Two qubits with ZZ coupling, and one mode with anisotropic coupling

With Pauli matrices X, Y, Z and an untruncated oscillator a, in units of a's quantum,
H = Z₁ + Z₂ − 0.25Z₁Z₂ + a†a + [(0.4(X₁ − X₂) + 0.2i(Y₁ − Y₂))a† + h.c.].
Bound the ground energy E from below, by sums of squares and by constraints on the ground state's moments.

Bounds are rounded outwards (lower ones down, upper ones up). Gaps and percentages come from the printed numbers, unless stated otherwise.

H is real and commutes with Z₁Z₂(−1)^(a†a) and the relabelling (2 → 1, 1 → 2, a → −a). A Ritz state with up to 8 quanta gives E ≤ −2.46423743, which is S ≈ 0.214 below the uncoupled level at −2.250. Dropping the square A†A with A = 0.4(X₁ − X₂) + 0.2i(Y₁ − Y₂) + a leaves −0.4 + 1.16(Z₁ + Z₂) + 0.32X₁X₂ + 0.08Y₁Y₂ − 0.25Z₁Z₂, so E ≥ −2.9824, a gap of 2.4 S.

Any other squares A†A may be dropped too, if what remains acts on the qubits alone. Letting A combine a, a† and qubit operators of the same symmetry gives −2.4700, closing 99% of that gap. Further terms in A, the best pair first, with the runners-up in brackets:
X₁X₂a and X₁X₂a†: −2.4654, 99.8% closed (in their place, the pair with Z₁Z₂a would reach about −2.4656 and that with Y₁Y₂a −2.4661).

Pruned and rounded, such a certificate is H = R + Σ Qᵢⱼvᵢ†vⱼ, with Q positive semidefinite and given by its lower triangle:
v = (X₁ − X₂, i(Y₁ − Y₂), a, a†),
Q = [0.33; −0.3, 0.31; 0.18, −0.02, 0.83; 0.22, −0.22, 0, 0.17].
Expanding reproduces H's terms with oscillators, here up to adjoints and relabelling:
X₁a: 0.18 + 0.22 = 0.4
iY₁a: 0.02 − 0.22 = −0.2
a†a: 0.83 + 0.17 = 1
What remains is R = −1.45 + 0.4(Z₁ + Z₂) + 0.66X₁X₂ + 0.62Y₁Y₂ − 0.25Z₁Z₂, whose lowest eigenvalue gives E ≥ −2.501. This short version closes 93% of the first gap.

Allowing every A that is linear in the oscillator is the same as minimizing ⟨H⟩ over moments of degree 2 with all ⟨A†A⟩ ≥ 0, and gives −2.464255. An eigenstate also has ⟨[H, O]⟩ = 0, which that optimum violates. For example, with shares from unrounded bounds:
[H, X₁a] = −0.4 + 0.2Z₁ + 0.4X₁X₂ + 0.2iX₁Y₂ − X₁a + 2iY₁a − 0.5iY₁Z₂a − 0.4(Z₁a² − Z₁a†a) has the mean 2.3e-4. Imposed alone, it closes under 1% of what is left.
[H, iY₁Z₂a] = 0.2Z₂ + 0.2iY₁X₂ − 0.4(Y₁Y₂ + Z₁Z₂) − 0.5X₁a + 2X₁Z₂a − iY₁Z₂a − 0.4i(Y₁X₂a² − Y₁X₂a†a) − 0.8(Y₁Y₂a² + Y₁Y₂a†a + Z₁Z₂a² + Z₁Z₂a†a) has the mean 2.3e-4. Imposed alone, it closes under 1% of what is left.
A ground state has ⟨O†[H, O]⟩ ≥ 0 as well, since O cannot lower its energy. One case limits the fourth moment:
O = a²: ⟨0.8(X₁a†²a − X₂a†²a) + 0.4i(Y₁a†²a − Y₂a†²a) + 2a†²a²⟩ ≤ 0.

In the table O runs over the products whose commutator fits the degree, and ⟨Oᵢ†[H, Oⱼ]⟩ is a positive matrix.
constraints | moments | lower bound | gap/S | time
degree 2: squares | 19 | −2.464255 | 8.2e-5 | 8 ms
and [H, O] | 19 | −2.4642456 | 3.8e-5 | 8 ms
and O†[H, O] | 19 | −2.4642456 | 3.8e-5 | 20 ms
degree 4: squares alone | 44 | −2.464254 | 7.7e-5 | 10 ms
and O†[H, O] for O = a² | 44 | −2.4642400 | 1.2e-5 | 20 ms
and [H, O] | 44 | −2.4642386 | 5.5e-6 | 30 ms
and O†[H, O] | 44 | −2.46423746* | 1.4e-7 | 70 ms
*Proved, but the solver was too inaccurate to tell whether these constraints give more.
Squares of degree 4 alone gain nothing beyond numerical accuracy, as their quartic terms cannot cancel. The solver's residuals are bounded with the ground state's ‖aᵏψ‖ ≤ 1.2ᵏ, which follows from taking those powers for O. Maximizing ⟨H⟩ under the last row's constraints gives E ≤ −2.4642374 with no trial state.

With ⟨H⟩ held below the Ritz bound, the sixth row encloses these moments of the equal mixture of ground states:
moment | first row's optimum (uncertified) | proved
⟨Z₁⟩ | −0.935 | [−0.9348, −0.9347]
⟨Z₁Z₂⟩ | 0.880 | [0.8800, 0.8801]
⟨X₁a⟩ | −0.199 | [−0.1986, −0.1985]
⟨iY₁a⟩ | 0.162 | [0.1619, 0.1620]
⟨a²⟩ | 0.094 | [0.0940, 0.0941]
⟨a†a⟩ | 0.072 | [0.0723, 0.0724]